24 particles with the Riesz repulsion 1/r² in a periodic 3D cell

24 identical classical particles lie in a periodic cell of volume 24, which is a cube. They and their images interact by v(r) = 1/r², in a uniform neutralizing background. Enclose e₀, the least value of the energy per particle e.

Bounds are rounded outwards (lower ones down, upper ones up). Gaps come from the printed bounds.

The edges are 2.884, 2.884, 2.884, and the wave exp(2πik·x) with indices (n₁ n₂ n₃) has k² = q/8.32, where q = n₁² + n₂² + n₃². Take Ewald's split v = s + w with s = ∫ exp(−τr²) dτ over τ > π, and let a hat denote the Fourier transform. Then e = b + ½ Σ s(r) + ½ Σ m ŵ(k). The first sum is over a particle's partners and images, averaged over particles, and the second over k ≠ 0, with m = |Σ exp(2πik·x)|²/576. The constant is b = [−ŝ(0) − w(0)]/2 = −4.71239. Both sums are nonnegative, so e₀ ≥ −4.713.

A Bravais lattice fits if its reciprocal basis has integer indices with determinant ±24. The best found are:
basis | q | first three r (partners) | ½ Σ s | ½ Σ m ŵ | e, at most
(2 −1 2) (0 3 0) (1 −1 −3) | 9, 9, 11 | 1.02 (2), 1.14 (8), 1.178 (2) | 0.09819 | 0.08926 | −4.5249
(2 −1 −2) (0 3 0) (1 0 3) | 9, 9, 10 | 1.02 (2), 1.034 (2), 1.14 (4) | 0.10516 | 0.09348 | −4.5137
(2 0 −2) (1 1 3) (1 3 −1) | 8, 11, 11 | 1.02 (4), 1.178 (6), 1.317 (4) | 0.1061 | 0.0953 | −4.5109
(1 −2 −2) (3 0 0) (1 2 −2) | 9, 9, 9 | 1.02 (4), 1.075 (2), 1.226 (4) | 0.11122 | 0.09867 | −4.5025
The best of 304 numerical descents is lower by 0.0010. A particle's nearest partners average 6 at 1.08 and 6 at 1.18, and its verified energy gives e₀ ≤ −4.5259.

Following Delsarte and Yudin, move a function g(x) = Σ g_k cos(2πk·x)/24 from the first sum to the second. Both stay nonnegative if g lies below s summed over images and g_k ≥ −ŵ(k), and the bound rises by [g₀ − g(0)]/2. Linear programs find g, and Taylor bounds on boxes prove the inequality. Gaps are relative to the 0.186 between b and the upper bound. Unused waves have g_k = 0, so their ½ Σ m ŵ is dropped, which is listed for the best trial on the same scale. The relaxed (dual) optimum can give an unused wave an impossible m ≤ −0.002, and the first with k² < 5.5 is named.
q up to | waves | lower bound | gap | dropped | violated | seconds
3 | 26 | −4.686 | 86% | 48% | m(2 0 0) = −0.67 | 0.2
6 | 80 | −4.630 | 56% | 48% | m(2 2 0) = −0.17 | 0.4
10 | 146 | −4.6071 | 44% | 30% | m(3 2 2) = −0.12 | 0.3
20 | 388 | −4.5426 | 9.0% | under 0.1% | m(3 3 2) = −0.087 | 0.4
30 | 738 | −4.5401 | 7.6% | under 0.1% | m(5 2 2) = −0.065 | 1.4
40 | 1044 | −4.5398 | 7.5% | under 0.1% | m(4 4 3) = −0.049 | 1.4
So −4.5398 ≤ e₀ ≤ −4.5259.

Some waves of the best certificate, with m averaged over those related by symmetry (uncertified; 0 means zero within the solvers' tolerance):
indices | number | q | k | ŵ | ŵ + g_k | m, relaxed | m, trial
(1 0 0) | 6 | 1 | 0.347 | 3.49 | 3.61 | 0 | 0
(1 1 0) | 12 | 2 | 0.490 | 1.40 | 1.45 | 0 | 0
(1 1 1) | 8 | 3 | 0.600 | 0.692 | 0.688 | 0 | 0
(2 0 0) | 6 | 4 | 0.693 | 0.372 | 0.335 | 0 | 0
(2 1 0) | 24 | 5 | 0.775 | 0.211 | 0.167 | 0 | 0
(2 1 1) | 24 | 6 | 0.849 | 0.123 | 0.0768 | 0 | 0
(2 2 0) | 12 | 8 | 0.981 | 0.0448 | 0.0086 | 0 | 0.13
(2 2 1) | 24 | 9 | 1.040 | 0.0276 | 0 | 0.064 | 0
(3 0 0) | 6 | 9 | 1.040 | 0.0276 | 0 | 0.031 | 0
(3 1 0) | 24 | 10 | 1.096 | 0.0172 | 0 | 0.097 | 0
(3 1 1) | 24 | 11 | 1.150 | 0.0108 | 0 | 0.19 | 0.38
(2 2 2) | 8 | 12 | 1.201 | 0.00683 | 0 | 0.34 | 0.25
(3 2 0) | 24 | 13 | 1.250 | 0.00435 | 0 | 0.094 | 0
(3 2 1) | 48 | 14 | 1.297 | 0.00278 | 0 | 0.0014 | 0
Over all waves, and from unrounded values, the trial's ½ Σ (ŵ + g_k) m is 49% of the gap, with 47% from (2 2 0), and its pairs' s − g is the rest.

The infinite fcc crystal has e = −4.5372. That lies within the enclosure, so no frustration is proved.